The hyperfine ground state of an organic triplet with 10 nuclei

A spin 1, S₁, has H = Σ A S₁·I (model values, MHz) with 1 × ¹³C (I = 1/2, A = 50), 2 × ¹H (I = 1/2, A = 40), 4 × ¹H (I = 1/2, A = 3), 2 × ¹H (I = 1/2, A = 1) and 1 × ¹⁴N (I = 1, A = −60). Bound the lowest energy E₀.

Bounds are rounded outwards (lower ones down, upper ones up), term by term in the sums for δ. Errors come from the printed bounds.

E₀ is at least the sum of the minima of H's parts, and for spins a ≤ b a dot product lies between −a(b+1) and ab. Nucleus by nucleus, E₀ ≥ −50×(1/2)×(1 + 1) − 2×40×(1/2)×(1 + 1) − 4×3×(1/2)×(1 + 1) − 2×1×(1/2)×(1 + 1) − 60×1×1 = −204.

Call the groups' total spins S₂ to S₆. A star of bonds has no sign problem, so by Perron–Frobenius the ground state has each at its largest size, K = 1/2 for S₂, 2×1/2 = 1 for S₃, 4×1/2 = 2 for S₄, 2×1/2 = 1 for S₅ and 1 for S₆. Lieb–Mattis gives its total spin, S = |1/2 + 1 + 2 + 1 − 1 − 1| = 5/2. The collinear state gives E₀ ≤ −1×(50×1/2 + 40×1 + 3×2 + 1×1 + 60×1) = −132, and group by group E₀ ≥ −50×(1/2)×(1 + 1) − 40×1×(1 + 1) − 3×1×(2 + 1) − 1×1×(1 + 1) − 60×1×1 = −201.

Slice the couplings into nested layers, each with one coupling to a sum of spins S(…):
  10 S₁·S₂ ≥ −10×(1/2)×(1 + 1) = −10
  37 S₁·S(2,3) ≥ −37×1×(3/2 + 1) = −92.5
  2 S₁·S(2,3,4) ≥ −2×1×(7/2 + 1) = −9
  S₁·S(2,3,4,5) ≥ −1×1×(9/2 + 1) = −5.5
  −60 S₁·S₆ ≥ −60×1×1 = −60
So E₀ ≥ −177.

The negative couplings give at least −60, and the positive ones can be treated better. Split S₁ into 2 spins 1/2, and minimize each alone. For spin 1/2 and A > 0 the ground state has every group up and the central spin down, mixed with single flip-flops. Its energy is −ΣAK/2 − δ, where the secular equation reads δ = Σ A²K/(2ΣAK + 2δ − A). Here 2ΣAK = 144 and A²K = 50²×1/2 = 1250, 40²×1 = 1600, 3²×2 = 18, 1²×1 = 1. The right side falls with δ, so upper and lower bounds alternate, starting from half the largest A:
  δ ≤ 25 gives δ ≥ 1250/144 + 1600/154 + 18/191 + 1/193 ≥ 8.68 + 10.38 + 0.09 + 0.005 = 19.155
  δ ≥ 19.155 gives δ ≤ 1250/132.31 + 1600/142.31 + 18/179.31 + 1/181.31 ≤ 9.45 + 11.25 + 0.11 + 0.006 = 20.816
  δ ≤ 20.816 gives δ ≥ 1250/135.632 + 1600/145.632 + 18/182.632 + 1/184.632 ≥ 9.216 + 10.986 + 0.098 + 0.005 = 20.305
  δ ≥ 20.305 gives δ ≤ 1250/134.61 + 1600/144.61 + 18/181.61 + 1/183.61 ≤ 9.287 + 11.065 + 0.1 + 0.006 = 20.458
So E₀ ≥ −60 − 2×(144/4 + 20.458) = −172.916.

From above, couple spins of sizes a and b to c (a ⊗ b → c), step by step. In a coupled state Sᵢ acts as gᵢS(X) (projection theorem), with g = 1 at first. Joining X to Y adds the energy G times the product S(X)·S(Y), where G = Σ A gᵢgⱼ over the bonds between them:
  Align S(1,6) to 2: g = 1/2, inner bonds −60×1 = −60.
  Align S(2,3) to 3/2: g = 1/3 for spin 1/2 and 2/3 for spin 1.
  S(1,6) with S(2,3), 2 ⊗ 3/2 → 1/2: product (0.75 − 6 − 3.75)/2 = −4.5, G = 50×(1/3)×(1/2) + 40×(1/2)×(2/3) = 65/3, energy −97.5; g scales by (6 − 4.5)/0.75 = 2 and −1.
  S(1,2,3,6) with S₄, 1/2 ⊗ 2 → 3/2: product (3.75 − 0.75 − 6)/2 = −1.5, G = 3, energy −4.5; g scales by (0.75 − 1.5)/3.75 = −1/5 and 6/5.
  S(1,2,3,4,6) with S₅, 3/2 ⊗ 1 → 5/2: product (8.75 − 3.75 − 2)/2 = 1.5, G = 1×(−1/5) = −0.2, energy −0.3.
So E₀ ≤ −60 − 97.5 − 4.5 − 0.3 = −162.3, with S = 5/2.

Diagonalizing 81 states certifies −165.48 ≤ E₀ ≤ −165.47 MHz. Measured from the upper end, and relative to the 33.47 that it gains below the collinear state, the errors are 115% for nuclei, 106% for groups, 34% for layers, 22% for δ and 9.5% for the coupled state. At total Sᶻ = 5/2, ⟨Sᶻ⟩ ≈ −0.388 for S₁, 0.180 for S₂, 0.380 for S₃, 1.835 for S₄, 0.992 for S₅ and −0.499 for S₆.